Raising a lower bound a few operators at a time: 6 electrons in 5 orbitals of nitric acid with its O1–N bond stretched to 2.35 Å

Nitric acid (HNO₃, SMILES O[N+](=O)[O-], with its heavy atoms numbered from the left), with its O1–N bond stretched from 1.39 to 2.35 Å. Bond lengths in Å: N–O4 1.17; O1–H 0.97. We keep 6 electrons in 5 localized RHF/6-31G orbitals, and freeze the other 26. Filled in the mean field: 1 = σ(O1–H), 2 = σ(O1–N), 3 = p(O3). Empty: 4 = σ*(O1–N–O4), 5 = σ*(O1–H).

Let a_p and b_p remove an up and a down electron from orbital p, and E_pq = a_p†a_q + b_p†b_q. Then H = Σ h_pq E_pq + ½ Σ (pq|rs) (E_pq E_rs − δ_qr E_ps) is defined by these rounded integrals, with h_pq = h_qp and (pq|rs) = (qp|rs) = (rs|pq). Any others are set to zero. That can drop small repulsion integrals, apart from their mean field, which we add to h. With that and the rounding, this H is only a model of the active space. Energies are in millihartree.
h11 = −2990, h22 = −2620, h33 = −2318, h44 = −2256, h55 = −1766, h12 = −39, h13 = −11, h14 = −33, h15 = −250, h23 = 62, h24 = −60, h25 = −1, h34 = −84, h35 = −5, h45 = −27
(11|11) = 841, (11|22) = 370, (11|33) = 205, (11|44) = 418, (11|55) = 701, (22|22) = 578, (22|33) = 312, (22|44) = 481, (22|55) = 325, (33|33) = 696, (33|44) = 336, (33|55) = 192, (44|44) = 471, (44|55) = 361, (55|55) = 663
(12|12) = 18, (14|14) = 28, (15|15) = 182, (23|23) = 20, (24|24) = 176, (25|25) = 8, (34|34) = 69, (45|45) = 13
(11|12) = −5, (11|15) = 96, (11|23) = 58, (11|24) = 153, (11|25) = 7, (11|34) = 86, (11|35) = 8, (11|45) = −9, (22|12) = 13, (22|13) = 5, (22|14) = 12, (22|15) = 67, (22|23) = −19, (22|24) = −101, (22|25) = −5, (22|34) = 55, (33|12) = 8, (33|13) = 5, (33|14) = 5, (33|15) = 14, (33|23) = −40, (33|24) = −53, (33|34) = −134, (33|35) = −11, (44|12) = 8, (44|14) = 7, (44|15) = 94, (44|24) = −11, (44|34) = 45, (44|45) = −5, (55|12) = −9, (55|15) = 14, (55|23) = 46, (55|24) = 121, (55|25) = 8, (55|34) = 68, (55|35) = 7, (55|45) = −10
(12|13) = 8, (12|14) = 22, (12|15) = 7, (12|25) = 7, (12|45) = 12, (13|14) = 10, (13|45) = 5, (14|25) = 11, (14|35) = 5, (14|45) = 16, (15|23) = 21, (15|24) = 55, (15|25) = −9, (15|34) = 31, (15|45) = −5, (23|24) = 54, (23|34) = 18, (24|34) = 25, (25|45) = 9

E₀ is the lowest energy of this finite-basis H for N↑ = 3 up and N↓ = 3 down electrons. Write u_p = a_p†a_p and d_p = b_p†b_p for the occupations. ⟨H⟩ is linear in the moments, the expectation values of normal-ordered products, which make up the reduced density matrices (RDMs). As H is real, we can take the state to be real, so that a product and its adjoint have the same moment. We also average every state over exchanging up and down, so that ⟨d1⟩ = ⟨u1⟩ and so on. Minimizing ⟨H⟩ over all values of the moments that meet a chosen set of necessary conditions is a semidefinite program, and gives a lower bound (the variational 2-RDM method, or bootstrap).

The N-representability conditions that we impose are:
- Sum rules: ⟨(N↑ − 3)X⟩ = ⟨(N↓ − 3)X⟩ = 0, where X is 1, a_p†a_q or b_p†b_q.
- Box bounds: a product of occupations has a moment between 0 and 1, and any other moment is within ±0.5.
- ⟨A†A⟩ ≥ 0 for each single operator A that is a product of one or two creators or annihilators.
- The square O†O has ⟨O†O⟩ ≥ 0 for every real combination O of the operators in a chosen basis, so that their moment matrix ⟨A†B⟩ is positive semidefinite. It has a block for each way of changing N↑ and N↓, up to exchanging them: a†a (with b†b and 1), a†b, aa, ba, a†a†, a†b†, a and a†. Complete blocks give the P (pair), Q (hole pair) and G (particle–hole) conditions.

This H is small enough to diagonalize, so we do that first. To make a trial state, we take the main kets of the exact lowest state, and optimize and round their amplitudes. This trial state, which we don't normalize, gives an upper bound. In its kets, pq creates the singlet pair a_p†b_q† + a_q†b_p†, and pp creates a_p†b_p†.
ψ = 500|11 22 33⟩ − 114|11 33 44⟩ − 43|22 33 55⟩ − 41|11 22 44⟩ + 41|11 23 44⟩ + 15|11 24 33⟩ − 14|15 24 33⟩ + 11|33 44 55⟩ − 10|15 22 34⟩ + 9|11 22 34⟩ − 7|14 25 33⟩ − 6|22 33 44⟩ − 5|15 22 33⟩ − 4|11 33 45⟩ − 4|14 22 35⟩ + 4|22 44 55⟩ − 4|23 44 55⟩ + 3|15 22 44⟩ + 2|11 23 45⟩ − 2|24 33 55⟩
Its energy is U ≈ −10341.109, and its correlation energy, counted from its first ket, is 72. The orbitals hold 1.98, 1.89, 1.97, 0.14 and 0.02 electrons. By the gap we mean U minus the lower bound, and by a gain or loss a rise or fall of the lower bound. We also solve with complete blocks beforehand, and use that bound and E₀ to judge our progress and decide when to stop.

We start from 35 operators, and add 13 by a quick search that, after each solve, takes the candidate with the highest estimated gain per operator. That gives this basis:
Complete blocks: a†a†, a†b†
Block a†a: a1†a5, a4†a2, a4†a3, b1†b5, b2†b4, b5†b1
Block a†b: a2†b4, a2†b5, a3†b5, a4†b4, a4†b5, a5†b4, a5†b5
The bound is then −10386.8.

At each step we look for single operators or small groups that would rule out the current minimizer, and shortlist them, mainly by cheap estimates that use ψ. We try each candidate by solving again, and keep the one that raises the bound most per operator. Those that we show or work through are picked afterwards: the winner, and a sample that favours large gains and violations. Choices are made before rounding, and ties or very near ties are broken arbitrarily. Gains, losses and computed bounds follow from the rounded gaps, so a very small gain or loss shows as zero. Moments, matrix entries, weights and other diagnostics are each rounded from unrounded values, so they can disagree in the last digits, or show as zero when small. Numbers are computed in floating point unless they are called proved. Proved bounds are rounded outwards, and the windows between them come from the printed numbers, as do percentages. By the minimizer we mean the optimal moments, taken near their analytic centre if they aren't unique.

The dual solution is a certificate: it writes ⟨H⟩ as the bound plus nonnegative terms, such as weighted squares. A term's slack is its value in ψ, so the slacks add up to the gap and show where the bound, or ψ, falls short. In a tight certificate, an operator's square can therefore have a large weight only if the operator nearly annihilates ψ. A certificate's split into squares isn't unique, so squares that we quote in different places can come from different splits. In tables, O combines the new operators, and perhaps some already in the basis, so that its square has a negative average at the minimizer.

Step 1. The gap is 45.7. We try 30 candidates, and show 8.
Slack in each block or other part of the certificate, leaving out any that rounds to zero: a†a 5.6, a†b 4.4, a†a† 2.7, a†b† 33.0.
Terms with most slack, taking at most one from each block: the square of a1†b1† − 0.82 a1†b5† − 0.82 a5†b1† − 0.43 a1†b4† + … with weight 165 has 12; the square of a1†a5 + 0.79 b2†b4 + 0.25 b1†b5 + 0.23 a4†a2 + … with weight 280 has 5.
The off-diagonal moments that lower the minimizer's energy most, relative to ψ, are ⟨d4a1†a5⟩ = −0.10 (0.00 in ψ; coefficient 376 in ⟨H⟩, counting every term with this moment), ⟨a1†a5⟩ = 0.03 (−0.01 in ψ; coefficient −1000 in ⟨H⟩), ⟨a1†b1†b5a5⟩ = −0.15 (−0.09 in ψ; coefficient 364 in ⟨H⟩) and ⟨d2a2†a4⟩ = 0.046 (0.027 in ψ; coefficient −404 in ⟨H⟩).
add | O | ⟨O†O⟩ | in ψ | gain
u2 | a1†a5 + 0.5 b2†b4 + 0.2 b5†b1 + 0.16 a4†a2 + 0.1 a4†a3 − 0.08 u2 | −0.0043 | 0.022 | 1.2
u3 | b2†b4 + 0.5 b1†b5 + 0.24 a4†a2 + 0.1 a4†a3 − 0.06 u3 + 0.04 b5†b1 | −0.0039 | 0.0074 | 1.1
u5 | u5 − b1†b5 | −0.17 | 0.016 | 9.8
b4†b3 | a1†a5 + 0.15 b5†b1 + 0.1 a4†a3 + 0.06 b4†b3 + 0.05 a4†a2 | −0.0022 | 0.015 | 1.2
d4 | a1†a5 + 0.8 d4 | −0.083 | 0.051 | 8.4
d5 | a1†a5 − d5 | −0.17 | 0.016 | 10.3
a1†b5 | a5†b5 + 0.9 a1†b5 | −0.19 | 0.006 | 12.1
b5a1, b5a5 | b5a1 − 0.9 b5a5 | −0.18 | 0.006 | 10.5
We keep a1†b5, which moves an electron from σ*(O1–H) to σ(O1–H) and flips its spin. Since a1†b5 takes an electron from the nearly empty σ*(O1–H), it nearly annihilates ψ, and its square averages to only 0.0077 there. The new certificate has a1†b5 in the square of a5†b5 + 0.98 a1†b5 − 0.24 a3†b5 − 0.17 a4†b4 + …, with weight 87, and its cross terms with a1†b5 supply 28 of the coefficient 64 of ⟨a1†b4†b5a4⟩ in ⟨H⟩.

Step 2. The gap is 33.6. We try 30 candidates, and show 10.
Terms with most slack: the square of a1†b1† − 0.35 a1†b5† − 0.35 a5†b1† + 0.23 a5†b5† + … with weight 388 has 7; the square of a1†a5 + 0.62 b2†b4 + 0.5 b1†b5 + 0.22 a4†a2 + … with weight 332 has 6; the square of a4†b5 − 0.54 a2†b5 − 0.13 a3†b5 + 0.04 a1†b5 + … with weight 462 has 3.9.
(a) The minimizer has ⟨a2†b5†b2a5⟩ = −0.037 (0.00 in ψ; coefficient 16 in ⟨H⟩), ⟨u2⟩ = 0.949, ⟨u5⟩ = 0.031, ⟨u2d2⟩ = 0.941 and ⟨u5d5⟩ = 0.014. For O = a2†b2 − 0.9 a5†b5,
⟨O†O⟩ = [⟨u2⟩ − ⟨u2d2⟩] + 0.81[⟨u5⟩ − ⟨u5d5⟩] + 1.8⟨a2†b5†b2a5⟩ = 0.008 + 0.014 − 0.067 = −0.045, against 0.0091 in ψ.
Adding a2†b2 gains 0.7.
(b) The minimizer has ⟨u3d5⟩ = 0.029 (0.009 in ψ) and ⟨a1†b3†b4a5⟩ = −0.07 (−0.02 in ψ; coefficient 124 in ⟨H⟩). For A = a3†b5 and B = a4†b1,
⟨A†A⟩ = ⟨u5⟩ − ⟨u3d5⟩ = 0.0027
⟨A†B⟩ = −⟨a1†b3†b4a5⟩ = 0.067, ⟨B†B⟩ = ⟨u1⟩ − ⟨u1d4⟩ = 0.92
So O = A − 0.07B has ⟨O†O⟩ = −0.0022, against 0.0024 in ψ.
Adding a4†b1 gains 2.7.
(c) The minimizer has ⟨a1†b2†b4a5⟩ = −0.11 (−0.03 in ψ; coefficient 220 in ⟨H⟩) and ⟨a1†b1†b5a5⟩ = −0.16 (−0.09 in ψ; coefficient 364 in ⟨H⟩). For A = b1†b5, B = b2†b4, C = a4†a2 and D = a5†a1,
⟨A†A⟩ = ⟨u5⟩ − ⟨u1u5⟩ = 0.031
⟨A†B⟩ = −⟨a1†a4†a5a2⟩ = 0.020, ⟨B†B⟩ = ⟨u4⟩ − ⟨u2u4⟩ = 0.051
⟨A†C⟩ = ⟨a1†b2†b4a5⟩ = −0.107, ⟨B†C⟩ = ⟨a2†b2†b4a4⟩ = −0.200, ⟨C†C⟩ = ⟨u2⟩ − ⟨u2u4⟩ = 0.93
⟨A†D⟩ = ⟨a1†b1†b5a5⟩ = −0.156, ⟨B†D⟩ = ⟨a1†b2†b4a5⟩ = −0.107, ⟨C†D⟩ = −⟨a1†a4†a5a2⟩ = 0.02, ⟨D†D⟩ = ⟨u1⟩ − ⟨u1u5⟩ = 0.97
So O = A + 0.9B + 0.3C + 0.2D has ⟨O†O⟩ = −0.040, against 0.022 in ψ.
Adding a5†a1 gains 7.0.
Gains from other candidates: u3 → 0.5; a3†a4 → 0.5; b4†b5 → 0.2; a2†b1 → 0.8; a3†b4 → 0.1; a4†b2 → 0.6; b1a1 and b5a5 → 0.4.
We keep a5†a1, which moves an electron from σ(O1–H) to σ*(O1–H). To see why b1†b5 and a5†a1 go together, note that b1†b5|22 33 55⟩ = a5†a1|11 22 33⟩. These kets have amplitudes −43 and 500 in ψ, so they cancel in b1†b5 + 0.086 a5†a1. Its square averages to 0.0016 in ψ, against 0.0090 for b1†b5 alone. The new certificate has a5†a1 in the square of a1†a5 + 0.82 b1†b5 + 0.77 b2†b4 + 0.15 a5†a1 + …, with weight 257, and its cross terms with a5†a1 supply 61 of the coefficient 220 of ⟨a1†b2†b4a5⟩ in ⟨H⟩.

Step 3. The gap is 26.55. We try 30 candidates, and show 9.
Slack by part: a†a 6.1, a†b 5.2, a†a† 2.3, a†b† 13.0.
Off the diagonal, the energy is lowered most by ⟨a1†b1†b5a5⟩ = −0.14 (−0.09 in ψ; coefficient 364 in ⟨H⟩), ⟨d3a3†a4⟩ = 0.042 (0.015 in ψ; coefficient −536 in ⟨H⟩), ⟨d1a1†a5⟩ = −0.035 (−0.011 in ψ; coefficient 384 in ⟨H⟩) and ⟨a3†a4⟩ = 0.039 (0.013 in ψ; coefficient −336 in ⟨H⟩).
The minimizer has ⟨a2†b5†b2a5⟩ = −0.046 (0.00 in ψ; coefficient 16 in ⟨H⟩), ⟨u2⟩ = 0.946, ⟨u5⟩ = 0.03, ⟨u2d2⟩ = 0.939 and ⟨u5d5⟩ = 0.00. For O = a2†b2 − 0.8 a5†b5,
⟨O†O⟩ = [⟨u2⟩ − ⟨u2d2⟩] + 0.64[⟨u5⟩ − ⟨u5d5⟩] + 1.6⟨a2†b5†b2a5⟩ = 0.007 + 0.019 − 0.074 = −0.048, against 0.0088 in ψ.
Adding a2†b2 gains 0.63.
Other candidates:
add | O | ⟨O†O⟩ | in ψ | gain
a4†a5, b1†b4, b3†b4 | a4†a5 + 0.9 b1†b4 + 0.5 b3†b4 | −0.073 | 0.013 | 3.56
b3†b4 | a1†a5 + 0.9 b3†b4 + 0.2 a4†a3 + 0.2 b5†b1 | −0.024 | 0.032 | 2.43
b4†b3 | b1†b5 + 0.3 a1†a5 − 0.3 b2†b4 + 0.1 a5†a1 + 0.1 b4†b3 + 0.07 a4†a3 | −0.0055 | 0.014 | 2.45
d4 | a1†a5 + 0.2 d4 + 0.14 b5†b1 + 0.07 a4†a3 + 0.04 a4†a2 | −0.0026 | 0.010 | 0.44
a1†b4 | a4†b5 − 0.9 a1†b4 | −0.067 | 0.0090 | 1.39
a3†b2 | a5†b5 − 0.8 a3†b2 + 0.6 a1†b5 | −0.011 | 0.0079 | 0.14
a4†b1 | a3†b5 − 0.06 a4†b1 | −0.0026 | 0.0016 | 1.13
b5a1, b4a4, b5a5 | b5a1 − 0.6 b5a5 + 0.5 b4a4 | −0.044 | 0.019 | 2.03
We keep b4†b3, which moves an electron from p(O3) to σ*(O1–N–O4).

Step 4. The gap is 24.10. We try 31 candidates, and show 11.
Terms with most slack: the square of b1†b5 + 0.92 a1†a5 + 0.68 b2†b4 + 0.25 a4†a2 + … with weight 250 has 5; the square of a1†b1† − 0.27 a1†b5† − 0.27 a5†b1† − 0.26 a1†b2† + … with weight 368 has 4.4; the square of a4†b5 − 0.56 a2†b5 − 0.12 a3†b5 + 0.06 a1†b5 + … with weight 459 has 3.9.
(a) The minimizer has ⟨d5a1†a5⟩ = 0.022 (0.001 in ψ; coefficient 56 in ⟨H⟩) and ⟨a1†b1†b5a5⟩ = −0.14 (−0.09 in ψ; coefficient 364 in ⟨H⟩). For A = b1†b5, B = u5, C = b2†b4 and D = a5†a1,
⟨A†A⟩ = ⟨u5⟩ − ⟨u1u5⟩ = 0.0262
⟨A†B⟩ = ⟨d5a1†a5⟩ = 0.0218, ⟨B†B⟩ = ⟨u5⟩ = 0.027
⟨A†C⟩ = −⟨a1†a4†a5a2⟩ = 0.020, ⟨B†C⟩ = ⟨d5a2†a4⟩ = −0.004, ⟨C†C⟩ = ⟨u4⟩ − ⟨u2u4⟩ = 0.055
⟨A†D⟩ = ⟨a1†b1†b5a5⟩ = −0.140, ⟨B†D⟩ = ⟨a1†a5⟩ = −0.025, ⟨C†D⟩ = ⟨a1†b2†b4a5⟩ = −0.05, ⟨D†D⟩ = ⟨u1⟩ − ⟨u1u5⟩ = 0.97
So O = A − 0.6B − 0.3C + 0.1D has ⟨O†O⟩ = −0.011, against 0.0064 in ψ.
Adding u5 gains 1.97.
(b) The minimizer has ⟨a1†b5†b4a4⟩ = −0.046 (0.00 in ψ; coefficient 64 in ⟨H⟩), ⟨u4⟩ = 0.07, ⟨u5⟩ = 0.03, ⟨u1d4⟩ = 0.06 and ⟨u4d5⟩ = 0.02. For O = a4†b5 − 0.9 a1†b4,
⟨O†O⟩ = [⟨u5⟩ − ⟨u4d5⟩] + 0.81[⟨u4⟩ − ⟨u1d4⟩] + 1.8⟨a1†b5†b4a4⟩ = 0.010 + 0.008 − 0.083 = −0.065, against 0.0090 in ψ.
Adding a1†b4 gains 1.42.
Gains from other candidates: a2†a4 → 1.00; a4†a5 → 0.19; b3†b4 → 1.25; a1†b2 → 0.48; a2†b2 → 0.63; a4†b1 → 0.58; a5†b1 → 1.59; b1a1 and b5a5 → 0.81; b4a4, b1a5 and b5a5 → 2.14.
We keep u5, which counts the up electrons in σ*(O1–H). The new certificate has u5 in the square of b1†b5 − 0.34 u5 − 0.33 b2†b4 + 0.31 a1†a5 + …, with weight 246.

Step 5. The gap is 22.13. We try 29 candidates, and show 9.
The minimizer has ⟨a1†b4†b5a2⟩ = −0.016 (−0.005 in ψ; coefficient 48 in ⟨H⟩) and ⟨d4a2†a4⟩ = 0.004 (−0.008 in ψ; coefficient −44 in ⟨H⟩). For A = a2†b4, B = a1†b5, C = a4†b4 and D = a4†b2,
⟨A†A⟩ = ⟨u4⟩ − ⟨u2d4⟩ = 0.0530
⟨A†B⟩ = −⟨a1†b4†b5a2⟩ = 0.0162, ⟨B†B⟩ = ⟨u5⟩ − ⟨u1d5⟩ = 0.020
⟨A†C⟩ = −⟨d4a2†a4⟩ = −0.0036, ⟨B†C⟩ = −⟨a1†b4†b5a4⟩ = 0.010, ⟨C†C⟩ = ⟨u4⟩ − ⟨u4d4⟩ = 0.019
⟨A†D⟩ = −⟨a2†b2†b4a4⟩ = 0.210, ⟨B†D⟩ = −⟨a1†b2†b5a4⟩ = 0.031, ⟨C†D⟩ = ⟨a2†a4⟩ − ⟨d4a2†a4⟩ = 0.031, ⟨D†D⟩ = ⟨u2⟩ − ⟨u2d4⟩ = 0.92
So O = A − 0.6B + 0.6C − 0.2D has ⟨O†O⟩ = −0.011, against 0.011 in ψ.
Adding a4†b2 gains 0.75.
Other candidates:
add | O | ⟨O†O⟩ | in ψ | gain
a2†a5 | a2†a5 − b2†b4 − 0.2 a4†a2 − 0.1 a4†a3 − 0.06 b5†b1 | −0.0084 | 0.0061 | 0.15
a2†a5, b2†b5 | a2†a5 + b2†b5 | −0.083 | 0.0012 | 0.95
u3 | b2†b4 − 0.6 b1†b5 + 0.5 u5 − 0.4 a1†a5 + 0.2 a4†a2 − 0.1 u3 | −0.0036 | 0.012 | 0.77
b4†b2 | b1†b5 − 0.3 u5 − 0.2 b2†b4 + 0.11 a5†a1 + 0.05 b4†b2 + 0.04 b4†b3 | −0.0011 | 0.0044 | 1.27
a1†b4 | a4†b5 − 0.9 a1†b4 | −0.069 | 0.0090 | 1.34
a2†b2 | a2†b2 − 0.9 a5†b5 | −0.060 | 0.0091 | 0.70
a3†b4 | a4†b5 − 0.8 a3†b4 | −0.030 | 0.015 | 0.09
b5a2, b2a5 | b5a2 + b2a5 | −0.059 | 0.015 | 0.36
We keep a1†b4, which moves an electron from σ*(O1–N–O4) to σ(O1–H) and flips its spin. Since a1†b4 puts an electron into the nearly full σ(O1–H), it nearly annihilates ψ, and its square averages to only 0.0019 there. The new certificate has a1†b4 in the square of a4†b5 − 0.7 a2†b5 − 0.44 a1†b5 − 0.19 a1†b4 + …, with weight 134, and its cross terms with a1†b4 supply 51 of the coefficient 64 of ⟨a1†b5†b4a4⟩ in ⟨H⟩.

Step 6. The gap is 20.79. We try 30 candidates, and show 6.
add | O | ⟨O†O⟩ | in ψ | gain
1 | b2†b4 − 0.6 b1†b5 + 0.5 u5 − 0.4 a1†a5 + 0.2 a4†a2 − 0.1 | −0.0066 | 0.012 | 1.31
a2†b2 | a2†b2 − 0.9 a5†b5 | −0.062 | 0.0091 | 0.73
a3†b4 | a4†b5 − 0.8 a3†b4 | −0.029 | 0.015 | 0.08
a4†b1 | a4†b5 − 0.8 a2†b5 + 0.1 a4†b1 | −0.0062 | 0.012 | 1.37
a5†b1 | a1†b5 − 0.6 a4†b4 − 0.2 a2†b4 − 0.1 a5†b1 | −0.0088 | 0.0036 | 0.32
b5a2, b2a5 | b5a2 + b2a5 | −0.058 | 0.015 | 0.39
We keep a4†b1, which moves an electron from σ(O1–H) to σ*(O1–N–O4) and flips its spin.

Step 7. The gap is 19.42. We try 29 candidates, and show 7.
Slack by part: a†a 4.2, a†b 4.3, a†a† 2.0, a†b† 8.9.
Off the diagonal, the energy is lowered most by ⟨a1†b1†b5a5⟩ = −0.13 (−0.09 in ψ; coefficient 364 in ⟨H⟩), ⟨d3a3†a4⟩ = 0.039 (0.015 in ψ; coefficient −536 in ⟨H⟩), ⟨d2a2†a4⟩ = 0.050 (0.027 in ψ; coefficient −404 in ⟨H⟩) and ⟨a3†a4⟩ = 0.035 (0.013 in ψ; coefficient −336 in ⟨H⟩).
add | O | ⟨O†O⟩ | in ψ | gain
a2†a4 | b2†b4 − 0.6 b1†b5 − 0.4 a1†a5 + 0.4 u5 + 0.3 a2†a4 + 0.19 a4†a2 | −0.00093 | 0.012 | 0.42
a2†a5, b2†b5 | a2†a5 + b2†b5 | −0.074 | 0.0012 | 0.95
a3†a4, b4†b2 | a3†a4 + 0.9 b1†b5 + 0.2 a5†a1 + 0.1 b4†b2 + 0.1 b4†b3 | −0.016 | 0.014 | 2.81
b3†b2 | b1†b5 − 0.5 b3†b2 − 0.4 u5 − 0.2 b2†b4 + 0.1 a5†a1 + 0.04 b4†b3 | −0.0025 | 0.0064 | 0.75
d3 | b2†b4 + 0.4 u5 − 0.3 b1†b5 + 0.2 a4†a2 − 0.07 d3 + 0.06 a4†a3 | −0.0028 | 0.0042 | 0.65
a2†b2 | a2†b2 − a5†b5 | −0.069 | 0.0093 | 0.74
b5a2, b2a5 | b5a2 + b2a5 | −0.057 | 0.015 | 0.42
We keep a3†a4 and b4†b2.

Step 8. The gap is 16.61. We try 29 candidates, and show 7.
Terms with most slack: the square of a1†b1† − 0.37 a1†b2† − 0.37 a2†b1† − 0.27 a1†b4† + … with weight 330 has 3.4; the square of a4†b5 − 0.56 a2†b5 − 0.12 a3†b5 − 0.06 a1†b4 + … with weight 421 has 3.3; the square of b1†b5 + 0.74 a1†a5 + 0.39 b2†b4 − 0.22 u5 + … with weight 401 has 2.0.
add | O | ⟨O†O⟩ | in ψ | gain
1 | b2†b4 + 0.3 u5 − 0.3 b1†b5 + 0.23 a4†a2 + 0.1 a4†a3 − 0.06 | −0.0033 | 0.0030 | 1.13
u2 | b2†b4 + 0.3 u5 − 0.3 b1†b5 + 0.2 a4†a2 + 0.08 a4†a3 − 0.07 u2 | −0.0032 | 0.0029 | 1.02
a2†b2 | a2†b2 − a5†b5 | −0.076 | 0.0093 | 0.79
a2†b3 | a5†b5 + 0.5 a1†b5 − 0.3 a2†b3 − 0.3 a2†b4 | −0.0059 | 0.010 | 0.25
a3†b2 | a3†b2 − a5†b5 + 0.8 a2†b5 | −0.037 | 0.0091 | 0.36
a3†b4 | a5†b5 − 0.9 a3†b4 | −0.083 | 0.012 | 0.29
b5a2, b2a5 | b5a2 + b2a5 | −0.067 | 0.015 | 0.49
We keep the constant.

Step 9. The gap is 15.48. We try 30 candidates, and show 6.
add | O | ⟨O†O⟩ | in ψ | gain
u1 | b2†b4 + 0.7 u1 + 0.7 u5 + 0.24 a4†a2 + 0.1 a4†a3 − 0.7 | −0.011 | 0.0028 | 1.64
d2 | b1†b5 − 0.3 u5 − 0.24 d2 + 0.12 a5†a1 + 0.03 a4†a2 + 0.25 | −0.0013 | 0.0059 | 0.30
a2†b2 | a2†b2 − a5†b5 | −0.080 | 0.0093 | 0.74
a3†b4 | a3†b4 − a5†b5 | −0.12 | 0.015 | 0.30
a4†b2 | a2†b4 − 0.9 a5†b5 − 0.2 a4†b2 | −0.011 | 0.0090 | 0.78
b5a2, b2a5 | b5a2 + b2a5 | −0.072 | 0.015 | 0.46
We keep u1, which counts the up electrons in σ(O1–H). Note that u1|11 22 33⟩ = |11 22 33⟩. So this ket of ψ is annihilated by u1 − 1. Its square averages to 0.009 in ψ, against 1.0 for u1 alone. The new certificate has u1 in the square of b2†b4 + 0.86 u5 + 0.72 u1 − 0.78 + …, with weight 200, and its cross terms with u1 supply 289 of the coefficient 612 of ⟨d1a2†a4⟩ in ⟨H⟩.

Step 10. The gap is 13.84. We try 29 candidates, and show 8.
Off the diagonal, the energy is lowered most by ⟨a1†b1†b5a5⟩ = −0.118 (−0.086 in ψ; coefficient 364 in ⟨H⟩), ⟨d3a3†a4⟩ = 0.028 (0.015 in ψ; coefficient −536 in ⟨H⟩), ⟨u4a1†a5⟩ = −0.023 (−0.001 in ψ; coefficient 312 in ⟨H⟩) and ⟨d4a1†a5⟩ = −0.015 (−0.001 in ψ; coefficient 376 in ⟨H⟩).
add | O | ⟨O†O⟩ | in ψ | gain
d4 | b1†b5 + 0.3 d4 + 0.1 a5†a1 | −0.0044 | 0.0074 | 1.08
b4†b5 | b4†b5 + 0.8 a3†a4 | −0.029 | 0.017 | 0.10
d5 | u1 + 0.8 u5 + 0.7 d5 − 1 | −0.0089 | 0.0031 | 1.65
a2†b2 | a2†b2 − 0.9 a5†b5 | −0.067 | 0.0091 | 0.82
a3†b4 | a3†b4 − a5†b5 | −0.14 | 0.015 | 0.36
a4†b2 | a2†b4 − 0.8 a5†b5 − 0.2 a4†b2 | −0.014 | 0.0086 | 0.71
b1a1, b5a5 | b5a5 + 0.1 b1a1 | −0.013 | 0.0002 | 1.86
b5a2, b5a4, b2a5 | b2a5 + 0.9 b5a2 + 0.5 b5a4 | −0.087 | 0.015 | 0.74
We keep d5, which counts the down electrons in σ*(O1–H).

Step 11. The gap is 12.19. We try 30 candidates, and show 7.
Terms with most slack: the square of a1†b1† − 0.76 a1†b2† − 0.76 a2†b1† − 0.54 a1†b4† + … with weight 96 has 2.6; the square of a4†b5 − 0.19 a3†b5 + 0.15 a5†b5 − 0.14 a2†b5 + … with weight 243 has 1.8; the square of a1†a5 + b1†b5 + 0.57 b2†b4 + 0.25 a3†a4 + … with weight 361 has 0.9.
add | O | ⟨O†O⟩ | in ψ | gain
a2†a5 | b2†b4 − 0.9 a2†a5 + 0.2 a4†a2 + 0.1 a4†a3 | −0.011 | 0.0038 | 1.09
a3†a2 | b1†b5 − 0.2 a3†a2 + 0.11 a5†a1 + 0.03 a4†a2 + 0.02 a4†a3 + 0.02 b4†b2 | −0.00053 | 0.0014 | 0.29
u4 | a1†a5 + 0.2 u4 − 0.2 d5 + 0.1 b5†b1 + 0.03 b4†b2 | −0.0022 | 0.0036 | 0.97
b2†b5 | b2†b4 − b2†b5 + 0.2 a4†a2 + 0.1 a4†a3 + 0.06 a5†a1 | −0.0085 | 0.0043 | 0.97
a2†b2 | a2†b2 − a5†b5 | −0.070 | 0.0093 | 0.76
a3†b4 | a5†b5 − 0.9 a3†b4 | −0.11 | 0.012 | 0.31
b5a2, b2a5 | b5a2 + b2a5 | −0.074 | 0.015 | 0.33
We keep a2†a5, which moves an electron from σ*(O1–H) to σ(O1–N).

Step 12. The gap is 11.10. We try 29 candidates, and show 13.
Slack by part: a†a 1.8, a†b 2.6, a†a† 1.3, a†b† 5.4.
(a) The minimizer has ⟨a2†b5†b2a5⟩ = −0.045 (0.00 in ψ; coefficient 16 in ⟨H⟩), ⟨u2⟩ = 0.94, ⟨u5⟩ = 0.01, ⟨u2d2⟩ = 0.93 and ⟨u5d5⟩ = 0.01. For O = a2†b2 − a5†b5,
⟨O†O⟩ = [⟨u2⟩ − ⟨u2d2⟩] + [⟨u5⟩ − ⟨u5d5⟩] + 2⟨a2†b5†b2a5⟩ = 0.010 + 0.000 − 0.090 = −0.080, against 0.0093 in ψ.
Adding a2†b2 gains 0.66.
(b) The minimizer has ⟨u4a1†a5⟩ = −0.015 (−0.001 in ψ; coefficient 312 in ⟨H⟩) and ⟨a1†b1†b5a5⟩ = −0.107 (−0.086 in ψ; coefficient 364 in ⟨H⟩). For A = a1†a5, B = u4, C = b5†b1 and D = b4†b2,
⟨A†A⟩ = ⟨u5⟩ − ⟨u1u5⟩ = 0.0139
⟨A†B⟩ = ⟨u4a1†a5⟩ = −0.0148, ⟨B†B⟩ = ⟨u4⟩ = 0.081
⟨A†C⟩ = ⟨a1†b1†b5a5⟩ = −0.1068, ⟨B†C⟩ = ⟨d4a1†a5⟩ = −0.015, ⟨C†C⟩ = ⟨u1⟩ − ⟨u1u5⟩ = 0.98
⟨A†D⟩ = ⟨a1†b2†b4a5⟩ = −0.029, ⟨B†D⟩ = ⟨d4a2†a4⟩ = −0.01, ⟨C†D⟩ = −⟨a1†a4†a5a2⟩ = 0.01, ⟨D†D⟩ = ⟨u2⟩ − ⟨u2u4⟩ = 0.92
So O = A + 0.2B + 0.1C + 0.03D has ⟨O†O⟩ = −0.0019, against 0.0033 in ψ.
Adding u4 gains 1.15.
(c) The minimizer has ⟨a3†b5†b4a5⟩ = −0.09 (0.00 in ψ; coefficient 0 in ⟨H⟩), ⟨u3u5⟩ = 0.01 and ⟨u4u5⟩ = 0.01. For O = a3†a5 + b4†b5,
⟨O†O⟩ = [⟨u5⟩ − ⟨u3u5⟩] + [⟨u5⟩ − ⟨u4u5⟩] + 2⟨a3†b5†b4a5⟩ = 0.000 + 0.000 − 0.180 = −0.180, against 0.009 in ψ.
Adding a3†a5 and b4†b5 gains 0.70, and separately they gain 0.15 and 0.39.
Gains from other candidates: a1†a2 → 0.30; u2 → 0.43; a2†a4 → 0.69; d1 → 0.40; b3†b2 → 0.22; d4 → 1.02; a3†b4 → 0.27; a4†b3 → 0.20; b5a2 and b2a5 → 0.53; b5a3 and b4a5 → 0.20.
We keep u4, which counts the up electrons in σ*(O1–N–O4).

Step 13. The gap is 9.95. We try 30 candidates.
Off the diagonal, the energy is lowered most by ⟨a1†b1†b5a5⟩ = −0.102 (−0.086 in ψ; coefficient 364 in ⟨H⟩), ⟨d3a3†a4⟩ = 0.021 (0.015 in ψ; coefficient −536 in ⟨H⟩), ⟨u2a1†a5⟩ = −0.019 (−0.010 in ψ; coefficient 240 in ⟨H⟩) and ⟨u1a2†a4⟩ = 0.016 (0.020 in ψ; coefficient 524 in ⟨H⟩).
As a check, we then solve for each operator not yet in block a†a, with these gains: a1†a2 → 0.33; a1†a3 → 0.02; a1†a4 → 0.13; a2†a1 → 0.07; u2 → 0.24; a2†a3 → 0.02; a2†a4 → 0.78; a3†a1 → 0.07; a3†a2 → 0.05; u3 → 0.24; a3†a5 → 0.14; a4†a1 → 0.07; a4†a5 → 0.23; a5†a2 → 0.10; a5†a3 → 0.01; a5†a4 → 0.38; d1 → 0.49; b1†b2 → 0.17; b1†b3 → 0.07; b1†b4 → 0.07; b2†b1 → 0.08; d2 → 0.34; b2†b3 → 0.02; b2†b5 → 0.67; b3†b1 → 0.03; b3†b2 → 0.16; d3 → 0.24; b3†b4 → 0.07; b3†b5 → 0.33; b4†b1 → 0.05; d4 → 0.19; b4†b5 → 0.50; b5†b2 → 0.09; b5†b3 → 0.01; b5†b4 → 0.44.
The best of these is also the best of our candidates. We keep a2†a4, which moves an electron from σ*(O1–N–O4) to σ(O1–N). Note that a2†a4|11 33 44⟩ = b4†b2|11 22 33⟩. These kets have amplitudes −114 and 500 in ψ, so they cancel in a2†a4 + 0.23 b4†b2. Its square averages to 0.0082 in ψ, against 0.056 for a2†a4 alone. The new certificate has a2†a4 in the square of u1 + 0.72 u5 + 0.66 a2†a4 + 0.15 b4†b2 − 1.03 + …, with weight 498, and its cross terms with a2†a4 supply 100 of the coefficient 352 of ⟨a2†b2†b4a4⟩ in ⟨H⟩.

Step 14. The gap is 9.17. We try 29 candidates, and show 9.
(a) The minimizer has ⟨a2†b5†b3a5⟩ = −0.019 (0.000 in ψ; coefficient 0 in ⟨H⟩), ⟨u2⟩ = 0.941, ⟨u5⟩ = 0.013, ⟨u2d3⟩ = 0.931 and ⟨u5d5⟩ = 0.009. For O = a5†b5 − 0.9 a3†b2,
⟨O†O⟩ = [⟨u5⟩ − ⟨u5d5⟩] + 0.81[⟨u2⟩ − ⟨u2d3⟩] + 1.8⟨a2†b5†b3a5⟩ = 0.004 + 0.008 − 0.034 = −0.022, against 0.0072 in ψ.
Adding a3†b2 gains 0.39.
(b) The minimizer has ⟨a2†b5†b2a5⟩ = −0.044 (0.00 in ψ; coefficient 16 in ⟨H⟩) and ⟨u2u5⟩ = 0.010. For O = a2†a5 + b2†b5,
⟨O†O⟩ = 2[⟨u5⟩ − ⟨u2u5⟩] + 2⟨a2†b5†b2a5⟩ = 0.006 − 0.088 = −0.082, against 0.0012 in ψ.
Adding b2†b5 gains 0.73.
(c) The minimizer has ⟨u2d2⟩ = 0.93. For O = a2†b2 − a5†b5,
⟨O†O⟩ = [⟨u2⟩ − ⟨u2d2⟩] + [⟨u5⟩ − ⟨u5d5⟩] + 2⟨a2†b5†b2a5⟩ = 0.011 + 0.004 − 0.088 = −0.073, against 0.0093 in ψ.
Adding a2†b2 gains 0.58.
Gains from other candidates: a5†a4 → 0.27; b4†b5 → 0.55; a3†b1 → 0.11; a3†b3 → 0.11; b5a2, b5a3 and b2a5 → 0.53; b5a2 and b2a5 → 0.50.
We keep b2†b5, which moves an electron from σ*(O1–H) to σ(O1–N).

Step 15. The gap is 8.44. We try 29 candidates, and show 11.
Terms with most slack: the square of a1†b1† − 0.96 a1†b2† − 0.96 a2†b1† − 0.81 a1†b4† + … with weight 56 has 1.8; the square of a4†b5 + 0.31 a2†b5 − 0.28 a3†b5 − 0.14 a1†b4 + … with weight 157 has 1.2.
(a) The minimizer has ⟨a2†b4†b5a5⟩ = −0.019 (0.000 in ψ; coefficient 36 in ⟨H⟩) and ⟨a1†b4†b5a5⟩ = 0.019 (0.000 in ψ; coefficient −20 in ⟨H⟩). For A = a1†a5, B = a2†a5, C = b5†b4 and D = b5†b1,
⟨A†A⟩ = ⟨u5⟩ − ⟨u1u5⟩ = 0.013
⟨A†B⟩ = −⟨u5a1†a2⟩ = −0.0005, ⟨B†B⟩ = ⟨u5⟩ − ⟨u2u5⟩ = 0.003
⟨A†C⟩ = ⟨a1†b4†b5a5⟩ = 0.019, ⟨B†C⟩ = ⟨a2†b4†b5a5⟩ = −0.019, ⟨C†C⟩ = ⟨u4⟩ − ⟨u4u5⟩ = 0.067
⟨A†D⟩ = ⟨a1†b1†b5a5⟩ = −0.102, ⟨B†D⟩ = ⟨a1†b2†b5a5⟩ = 0.014, ⟨C†D⟩ = ⟨a1†a4⟩ − ⟨u5a1†a4⟩ = 0.00, ⟨D†D⟩ = ⟨u1⟩ − ⟨u1u5⟩ = 0.99
So O = A − B − 0.5C + 0.1D has ⟨O†O⟩ = −0.018, against 0.019 in ψ.
Adding b5†b4 gains 0.51.
(b) The minimizer has ⟨a2†b4†b5a5⟩ = −0.019 (0.000 in ψ; coefficient 36 in ⟨H⟩), ⟨u2d4⟩ = 0.018, ⟨u3d4⟩ = 0.06, ⟨u5d5⟩ = 0.010, ⟨d4a2†a3⟩ = −0.025 and ⟨a3†b4†b5a5⟩ = −0.006. For O = b2a4 + b5a5 + 0.4 b3a4,
⟨O†O⟩ = ⟨u2d4⟩ + ⟨u5d5⟩ + 0.16⟨u3d4⟩ + 2⟨a2†b4†b5a5⟩ + 0.8⟨d4a2†a3⟩ + 0.8⟨a3†b4†b5a5⟩ = 0.018 + 0.010 + 0.010 − 0.038 − 0.020 − 0.005 = −0.025, against 0.013 in ψ.
Adding b2a4, b3a4 and b5a5 gains 0.19.
Gains from other candidates: a1†a4 → 0.12; a3†a2 → 0.06; a4†a5 → 0.37; a5†a4 → 0.49; b4†b1 → 0.26; b4†b5 → 0.47; a3†b2 → 0.07; a3†b4 → 0.11; a5†b1 → 0.32.
We keep b5†b4, which moves an electron from σ*(O1–N–O4) to σ*(O1–H).

Steps 16 to 20, showing only what we keep:
step | gap | add | O | ⟨O†O⟩ | in ψ | gain
16 | 7.93 | b4†b5 | b4†b5 + 0.9 a3†a4 | −0.046 | 0.019 | 0.35
17 | 7.58 | b4†b1 | a2†a5 + 0.4 b4†b5 + 0.2 b5†b4 + 0.1 b4†b1 | −0.0039 | 0.011 | 0.26
18 | 7.32 | a4†b2, a4†b3, a5†b1 | a1†b5 + 0.8 a2†b4 − 0.2 a4†b2 − 0.13 a4†b3 − 0.1 a5†b1 | −0.020 | 0.0031 | 0.90
19 | 6.42 | d1 | u5 + d5 + 0.96 u1 + 0.96 d1 − 1.9 | −0.0034 | 0.0011 | 0.30
20 | 6.12 | b5†b2 | a2†a5 − 0.6 a1†a5 + 0.15 b5†b4 − 0.07 b5†b1 + 0.05 b5†b2 + 0.04 b4†b1 | −0.00082 | 0.0061 | 0.26

At step 17 we also tried adding many operators at once and pruning them, but got no better small group. With 23 operators added, the bound is −10346.97 and the gap is 5.86. We stop here to keep the program small.

Gains from completing one block: a†a → 2.36; a†b → 0.79; aa → 0.00; ba → 0.88.
Completing every block, which gives all of P, Q and G, would leave a gap of 2.779. Adding the T1 and T2 conditions as well, ⟨O†O + OO†⟩ ≥ 0 for every cubic O, would leave 0.340.

The sum-of-squares certificate for the conditions that we chose, rounded to rational numbers and verified in exact arithmetic, proves E₀ ≥ −10346.97. These are some of its main squares:
weight | operator | slack
710 | a1†a5 + 0.51 b1†b5 − 0.37 d1 − 0.21 d5 + … | 0.6
404 | u1 + 0.78 u5 + 0.6 d5 − 1.39 + … | 0.3
259 | b1†b5 + 0.48 b2†b4 + 0.3 a2†a4 − 0.23 d5 + … | 0.2
205 | a2†b2† − 0.4 a2†b3† − 0.4 a3†b2† − 0.34 a2†b4† + … | 0.1
162 | a2†b4 − 0.22 a4†b2 − 0.13 a1†b4 − 0.11 a4†b4 + … | 0.1
82 | b2†b4 + 0.65 a2†a4 + 0.56 d1 − 0.61 + … | 0.2
The operator a2†b2† − 2.2 a3†b2† puts an electron into the combination of orbitals φ2 − 2.2φ3 (where φ_p is orbital p), which already holds 1.00 up electrons. So its square averages to only 0.0021 in ψ, against 0.048 for a2†b2† alone.

With the trial state, we have proved −10346.97 ≤ E₀ ≤ −10341.10, a window of 5.87, or 8.2% of ψ's correlation energy. Our earlier diagonalization gave E₀ ≈ −10341.42, so the lower bound is off by 5.55 and the upper by 0.32.